Saturation field of competing exchange on the triangle-decorated face-centred cubic lattice, J = (1, −1)

Spins 1/2 sit on the infinite face-centred cubic lattice with an extra site joined to both ends of every bond. Its 3D cell has seven sites (A, B1 to B6), and A(1,0,0) is A shifted by (1,0,0) cells. Each cell's 18 bonds form two symmetry classes:
class 1, J₁ = 1: A–A(1,0,0), A–A(0,1,0), A–A(0,0,1), A–A(1,−1,0), A–A(1,0,1), A–A(0,1,1) (original bonds, making a connected net)
class 2, J₂ = −1: A–B1, A–B1(0,−1,−1), A–B2, A–B2(0,−1,0), A–B3, A–B3(−1,0,−1), A–B4, A–B4(−1,1,0), A–B5, A–B5(0,0,1), A–B6, A–B6(1,0,0) (making a connected net)
H = Σ J Sᵢ·Sⱼ − h Σ Sᶻᵢ counts each bond once, with ħ = 1. Bound h*, the least h at which the fully polarized state is a ground state.

Bounds are rounded outwards (lower ones down, upper ones up), and a tiny safety margin can shift even round values. Gaps come from the printed bounds.

Let p₁, p₂ average the singlet projector Π = 1/4 − S·S by class, and n average ν = 1/2 − Sᶻ. A cell's energy exceeds the polarized state's by −6p₁ + 12p₂ + 7hn. Since 0 ≤ Πᵢⱼ ≤ νᵢ + νⱼ, and the antiferromagnetic couplings sum to 12 at A and 0 at B1, h* ≤ 12.

Give a magnon, or one flipped spin, the amplitudes u = 7, 2, 0, 0, 0, 0, 2 on A, B1, B2, B3, B4, B5, B6, changing sign with each step along the second or third axis. A bond's Π is then (Δu)²/2, and by class Σ(Δu)² is 4 × 14² = 784 and 4 × 5² + 8 × 7² = 492. So h* ≥ (784 − 492)/(2 × 57) = 146/57 > 2.561.

A search for compact bound states of two, three or four magnons found none that beats one magnon.

Spread the coefficients of −6p₁ + 12p₂ + 7hn over a cluster to make an operator W, perhaps with added terms whose weights cancel over equivalent places. If W ≥ 0, then summing its symmetry copies shows that no state lies below the polarized one, so h* ≤ h. Here is one of 12 clusters tried with tuned weights, the best trade-off of bound and simplicity in its size range:
I, a class-1 triangle with two of its 55 neighbours: A, A(1,0,0), A(0,0,−1), A(0,1,0), B5
The table has the best h at which a search by Newton's method certified each, to 0.001, with the number of free weights in brackets.
cluster | sites | equal weights | tuned weights | added pair terms | added three-site terms | gap relative to 2.561 | seconds
I | 5 | 8.001 | 2.562 (3) | 2.562 (7) | 2.562 (11) | 0.039% | 0.3

At h = 2.57, number the sites of I from 1 to 5 and share out these weights evenly:
Π, class 1, total −6: −3.44 over 1–2, 1–4, 2–3, 3–4; −1.7 over 1–3; −0.86 over 2–4
Π, class 2, total 12: 12 over 1–5, 3–5
ν, A sites, total 2.57: −0.875 over 1, 3; 3.445 over 2, 4
ν, B sites, total 15.42: 15.42 over 5
With 1 to 5 flipped spins, W's lowest levels are 0.0023, 0.86, 3.4, 7.2, 18. Interval Cholesky factorization proves W ≥ 0.0022 outside the polarized state, where it vanishes, so h* ≤ 2.57. The table's 2.562 comes from a separate certificate at that h, with the weights tuned to seven decimals.

The best upper bound is the table's entry for I with tuned weights, whose certificate isn't printed. So 2.561 ≤ h* ≤ 2.562. The two sides are only 0.001 apart.